Delsarte–Yudin and Cohn–Woo three-point bounds for 32 axes on ℝP⁴ with the Riesz repulsion 1/r⁴

N = 32 undirected axes in ℝ⁵ act as classical particles. Two at an angle θ have the distance r = sin θ. The energy E sums 1/r⁴ over all 496 pairs, and E₀ is its minimum.

Bounds are rounded outwards (lower ones down, upper ones up). The percentages that pairs and triples leave or close come from the printed bounds.

With t = cos²θ, a pair has f(t) = 1/(1 − t)². The zonal polynomials of ℝP⁴ are P₁ = (5t − 1)/4, P₂ = (21t² − 14t + 1)/8, P₃ = (429t³ − 495t² + 135t − 5)/64, P₄ = (2431t⁴ − 4004t³ + 2002t² − 308t + 7)/128, … By the addition theorem, each structure factor S_k = 1 + (1/16) Σ_pairs P_k(t) is a sum of squares. For h = Σ c_k P_k,
E = 512 c₀ − 16 h(1) + Σ_pairs (f − h) + 16 Σ_(k≥1) c_k S_k,
so E₀ ≥ 512 c₀ − 16 h(1) if h ≤ f and c₁, c₂, … ≥ 0.

Where should h touch f? The uniform moments are ⟨t^j⟩ = 1/5, 3/35, 1/21, … If S₁ to S_m vanished, a particle's 31 partners would have Σ t^j = 32⟨t^j⟩ − 1 = 27/5, 61/35, 11/21, … up to j = m. Rule m, the Gauss or Radau quadrature for these sums, puts w partners at each root t of a polynomial. As f's derivatives are nonnegative, its Hermite interpolant there is an h ≤ f. Each has c_k ≥ 0, and proves E₀ ≥ 16 Σ w f. The last column is the rule's own 1 + Σ w P_(m+1)(t), which no real configuration can make negative. All entries are calculated from the unrounded t and w.
m | polynomial | t (w) | f(t) | lower bound | S_(m+1)
1 | 155t − 27 | 0.174 (31) | 1.466 | 727.3 | −2.1
2 | t(189t − 61) | 0 (14.27), 0.323 (16.73) | 1.000, 2.180 | 811.9 | 0.26
At m = 3, 357t² − 98t − 3 has a root outside (0, 1). Rule 2 has S₄ = 2.8, S₅ = −0.32, S₆ = 1.3, S₇ = 1.2, S₈ = 1.1. Imposing S_k ≥ 0 up to k = 14 gives 813.96.

For an explicit h of degree 2, round the nodes to 0, 0.3, 0.3 (doubled where h is tangent). Calculated unrounded and shown to 4 decimals, f's divided differences are
order 0: 1, 2.0408, 2.0408
order 1: 3.4694, 5.8309
order 2: 7.8717
h = 1 + 3.4694t + 7.8717t(t − 0.3)
= 1 + 1.1079t + 7.8717t²
= 1.8963 + 5.0845 P₁ + 2.9988 P₂.
Here f − h = t(t − 0.3)² f⁽³⁾(ξ)/6 ≥ 0, h(1) = 9.9796 and E₀ ≥ 811.

Could real particles follow rule 2? Call its shells A, B. The polynomials ℓ_a = Σ ℓ_ak P_k that are 1 on shell a and 0 on the others are 0.3803 − 2.4787 P₁, 0.6197 + 2.4787 P₁. Sums of their products would be uniform averages, so a pair in shell c, at t, would carry 32 Σ ℓ_ak ℓ_bk P_k(t)/n_k − ℓ_a(1)δ_bc − ℓ_b(1)δ_ac triangles with the other sides a and b, where n_k = 1, 14 counts harmonics. The table uses the unrounded t and ℓ.
ab on c | Gram determinant (best signs) | count
AA on A | 1 | 5.315
AB on A | 0.677 | 7.954
BB on A | 0.354 | 8.777
AA on B | 0.677 | 6.784
AB on B | 0.354 | 7.485
BB on B | 0.398 | 8.246
The counts aren't all integers.

For three distinct particles x, y, z let u = x·y, v = x·z, p = y·z − uv and q = (1 − u²)(1 − v²). The zonal polynomials of the azimuths about x become Q₀ = 1, Q₁ = p, Q₂ = (4p² − q)/3, Q₃ = 2p³ − pq, Q₄ = (16p⁴ − 12p²q + q²)/5, Q₅ = (16p⁵ − 16p³q + 3pq²)/3, … Averaged over triples, for i, j of the parity of k, M_k[i, j] = 30⟨u^i v^j Q_k⟩ + ⟨u^(i+j) (1 − u²)^k⟩ is positive semidefinite, by the same addition theorem, and the Gram determinant requires q ≥ p². A semidefinite program adds this up to total degree D, and interval arithmetic verifies its bound.
D | moments | nearest shells t (w) with w > 0.06, uncertified | lower bound | seconds
8 | 14 | 0.01 (15), 0.33 (16) | no gain | 0.4
12 | 33 | 0 (4.1), 0.01 (10.9), 0.33 (16) | 814.01 | 1.4
16 | 63 | 2×10⁻⁵ (10.2), 0.03 (4.6), 0.13 (1.1), 0.34 (15.1) | 815.99 | 1.9
20 | 107 | 0.0004 (10), 0.02 (3.4), 0.09 (2.5), 0.32 (4.2), 0.34 (10.8) | 816.42 | 14
24 | 168 | 0.0004 (10.6), 0.02 (2.2), 0.09 (3.3), 0.34 (14.9) | 816.45 | 44

The best of 1000 numerical descents has, numerically, 16 kinds of site, with t from 0 to 0.438. Its verified energy gives 816.45 ≤ E₀ ≤ 822.23. Pairs alone leave 1.0% of the upper bound. Triples close 0% of that at D = 8, 0.6% at D = 12, 24.5% at D = 16, 29.7% at D = 20 and 30.1% at D = 24, leaving 0.70%.

At D = 16 the gain over pairs (uncertified) falls to 71% without q ≥ p², 94% without M₀, 39% without M₁, 50% without M₂, 39% without M₃, 42% without M₄ and 80% without M₅. These tests don't cover the other constraints. At D = 24, S₁ to S₆ are 0, 0.0034, 0.40, 2.4, 0.15, 0.93 in the relaxed optimum (where 0 means under 10⁻⁴) and 0.0022, 0.014, 0.50, 2.2, 0.27, 1.0 in the trial. On the trial, the certificate's slack comes from penalized triangles (39%), M₂ (17%), M₄ (15%), M₅ (10%), M₃ (7%), M₆ (6%) and smaller terms (6%). No pair's slack can exceed the gap, so interval bounds on it show that a ground state has every r ≥ 0.31.